Two-photon Rabi model with a Kerr term: which of two sectors lies lower

A doublet (σz = ±1, σ₊ = σ₋† = |↑⟩⟨↓|) couples to an untruncated oscillator a. In units of a's quantum,
H = a†a + 0.25σz + 0.25a†²a² + 0.25(a² + a†²)(σ₊ + σ₋).
E₁ is the lowest energy among the states that H connects to |0,↓⟩ (no quanta), and E₂ the same for |0,↑⟩. Enclose E₂ − E₁.

Bounds are rounded outwards (lower ones down, upper ones up), and pivots are rounded down. Gaps come from the printed numbers.

First sector. a²σ₊ annihilates |0,↓⟩, and a†²σ₊ and a†²σ₋ alternately generate |0,↓⟩, |2,↑⟩, |4,↓⟩, |6,↑⟩, |8,↓⟩, …. In this chain d(n) = ⟨n|H|n⟩ and β(n) = ⟨n−1|H|n⟩², counting sites from 0.
|4j,↓⟩: d(2j) = 4j − 0.25 + 0.25(4j)(4j−1) = 4j² + 3j − 0.25, β(2j) = 0.0625(4j)(4j−1).
|4j+2,↑⟩: d(2j+1) = (4j+2) + 0.25 + 0.25(4j+2)(4j+1) = 4j² + 7j + 2.75, β(2j+1) = 0.0625(4j+2)(4j+1).
Thus d = −0.25, 2.75, 6.75, 13.75, 21.75, 32.75, 44.75, 59.75, … and β = 0, 0.125, 0.75, 1.875, 3.5, 5.625, 8.25, 11.375, ….

Second sector. a²σ₋ annihilates |0,↑⟩, and a†²σ₋ and a†²σ₊ alternately generate |0,↑⟩, |2,↓⟩, |4,↑⟩, |6,↓⟩, |8,↑⟩, ….
|4j,↑⟩: d(2j) = 4j + 0.25 + 0.25(4j)(4j−1) = 4j² + 3j + 0.25, β(2j) = 0.0625(4j)(4j−1).
|4j+2,↓⟩: d(2j+1) = (4j+2) − 0.25 + 0.25(4j+2)(4j+1) = 4j² + 7j + 2.25, β(2j+1) = 0.0625(4j+2)(4j+1).
Thus d = 0.25, 2.25, 7.25, 13.25, 22.25, 32.25, 45.25, 59.25, … and β = 0, 0.125, 0.75, 1.875, 3.5, 5.625, 8.25, 11.375, ….

In the first sector, ψ = (50, −6, 1) has Σψ² = 2537 and Σdψ² = −625 + 99 + 6.75 = −519.25, and the links subtract 2(300√0.125 + 6√0.75) ≥ 222.5, so ⟨H⟩ ≤ (−519.25 − 222.5)/2537 ≤ −0.292. For any weight q > 0, a link can lower the energy by at most qψ(n)² + (β/q)ψ(n−1)², by a completed square. So H ≥ diag R, with R(n) = d(n) − q(n) − β(n+1)/q(n+1) and q(0) = 0. In the second sector, q(2j) = 1.25(4j) and q(2j+1) = 1.25(4j+2) give
R(2j) = 4j² + 3j + 0.25 − 1.25(4j) − 0.05(4j+1) = 4j² − 2.2j + 0.2,
R(2j+1) = 4j² + 7j + 2.25 − 1.25(4j+2) − 0.05(4j+3) = 4j² + 1.8j − 0.4.
Beyond site 3, R(n) ≥ R(4) = 11.8 ≥ x = 0.185, so there the pivots of H − x, eliminated inwards by p(n) = d(n) − x − β(n+1)/p(n+1), are at least q(n). From q(4) = 10, rounding down:
p(3): 13.065 − 3.5/10 → 12.715
p(2): 7.065 − 1.875/12.715 → 6.917
p(1): 2.065 − 0.75/6.917 → 1.956
p(0): 0.065 − 0.125/1.956 → 0.001
All are positive, so E₂ ≥ 0.185 > −0.292 ≥ E₁.

Conversely, for E₂, ψ = (50, −9, 1) has Σψ² = 2582 and Σdψ² = 625 + 182.25 + 7.25 = 814.5, and the links subtract 2(450√0.125 + 9√0.75) ≥ 333.7, so ⟨H⟩ ≤ (814.5 − 333.7)/2582 ≤ 0.187. For E₁, q(2j) = 1.25(4j) and q(2j+1) = 1.25(4j+2) give
R(2j) = 4j² + 3j − 0.25 − 1.25(4j) − 0.05(4j+1) = 4j² − 2.2j − 0.3,
R(2j+1) = 4j² + 7j + 2.75 − 1.25(4j+2) − 0.05(4j+3) = 4j² + 1.8j + 0.1.
Beyond site 3, R(n) ≥ R(4) = 11.3 ≥ x = −0.294, and from q(4) = 10:
p(3): 14.044 − 3.5/10 → 13.694
p(2): 7.044 − 1.875/13.694 → 6.907
p(1): 3.044 − 0.75/6.907 → 2.935
p(0): 0.044 − 0.125/2.935 → 0.001
Hence 0.477 ≤ E₂ − E₁ ≤ 0.187 + 0.294 = 0.481.

With more digits, and the two gaps' sum relative to the splitting of about 0.479:
last site kept | E₁ | E₂ | both gaps/splitting | decided | time
1 | [−0.2933, −0.2911] | [0.1847, 0.1894] | 0.014 | yes | 7 ms
2 | [−0.292630, −0.292573] | [0.18602, 0.18615] | 3.9e-4 | yes | 7 ms
3 | [−0.29260399, −0.29260322] | [0.1860772, 0.1860793] | 6.0e-6 | yes | 7 ms
So 0.4786804 ≤ E₂ − E₁ ≤ 0.4786833 from the last row, against 0.5 without the coupling. The last row's upper states have ⟨a†a⟩ ≈ 0.0295 and ⟨σz⟩ ≈ −0.971, against ⟨a†a⟩ ≈ 0.0653 and ⟨σz⟩ ≈ 0.937 (uncertified).

With the couplings scaled by λ:
λ | E₂ − E₁
0.25 | [0.498, 0.499]
0.5 | [0.494, 0.495]
0.75 | [0.488, 0.489]
1 | [0.478, 0.479]
1.25 | [0.466, 0.467]
1.5 | [0.450, 0.451]
2 | [0.409, 0.410]